Casimir bounds for Cu₆ as a triangle with a dangling site on each vertex

All 6 sites are Cu²⁺ (s = 1/2). H = Σ J Sᵢ·Sⱼ over 6 bonds (model values, cm⁻¹):
J = 100 on 1–4, 2–5, 3–6
J = −20 on 1–2, 1–3, 2–3
Bound E₀, the lowest of its 64 energies, by splitting H into solvable pieces.

Bounds are rounded outwards (lower ones down, upper ones up). Gaps, the slack and its shares come from the printed numbers.

If H is a sum of pieces, E₀ is at least the sum of their lowest eigenvalues. S(A) sums the spins on the sites A, so S(A)² = Σ s(s+1) + 2Σ Sᵢ·Sⱼ. Two such spins of sizes a and b, coupled to c (written a ⊗ b → c), have S(A)·S(B) = [c(c+1) − a(a+1) − b(b+1)]/2. Images are under the 6 symmetries generated by (2 3)(5 6) and (1 2)(4 5).

Minimizing each bond, E₀ ≥ −3×20×(1/2)×(1/2) − 3×100×(1/2)×(1/2 + 1) = −240. Stars such as S₁·S(2,3,4) gain nothing. Triangles such as S(1,2,3)² gain nothing.

Any state's mean energy bounds E₀ from above. A collinear state with 4, 5, 6 down satisfies every bond and gives −3×25 − 3×5 = −90. In a coupled state Sᵢ acts as gᵢS(A) (projection theorem), with g = 1 at first. Joining A to B adds the energy K times the product S(A)·S(B), where K = Σ J gᵢgⱼ over the bonds between them:
  S₁ with S₄, 1/2 ⊗ 1/2 → 0: product (0 − 0.75 − 0.75)/2 = −0.75, K = 100, energy −75.
  S₃ with S₆, 1/2 ⊗ 1/2 → 0: product (0 − 0.75 − 0.75)/2 = −0.75, K = 100, energy −75.
  S₂ with S₅, 1/2 ⊗ 1/2 → 0: product (0 − 0.75 − 0.75)/2 = −0.75, K = 100, energy −75.
So E₀ ≤ −3×75 = −225, with S = 0.

method | certified E₀ | relative gap to −226.1187
6 bonds | ≥ −240.00 | 6.1%
+ 12 stars | ≥ −240.00 | 6.1%
+ 1 triangle | ≥ −240.00 | 6.1%
+ mixtures of S(A)², S(B)², S(A)·S(B) (<0.1 s) | ≥ −240.00 | 6.1%
SDP, ⟨O†O⟩ ≥ 0 for O linear in the spins (4 moments, <0.1 s) | ≥ −270.01 | 19%
SDP, O quadratic (14 moments, <0.1 s) | ≥ −226.1188 | <0.001%
collinear | ≤ −90.00 | 60%
coupled | ≤ −225.00 | 0.49%
diagonalization (blocks ≤ 9, <0.1 s) | −226.1188 to −226.1187 | 0

Uncertified ⟨Sᵢ·Sⱼ⟩, averaged over images, in the ground state (coupled state in brackets): 0.037 (0.000) on 1–2, −0.746 (−0.750) on 1–4. The last split's slack, −226.1187 + 240 = 13.8813, divides among its pieces by how far their means in that state (from unrounded correlations) exceed their minima:
piece | mean | minimum | share with images
−20 S₁·S₂ | −0.74 | −5 | 92%
100 S₁·S₄ | −74.63 | −75 | 8%

Diagonalization finds S = 0 for the ground state. It puts other total spins, led by 1, above −135.57, so at least 90.5487 cm⁻¹ higher.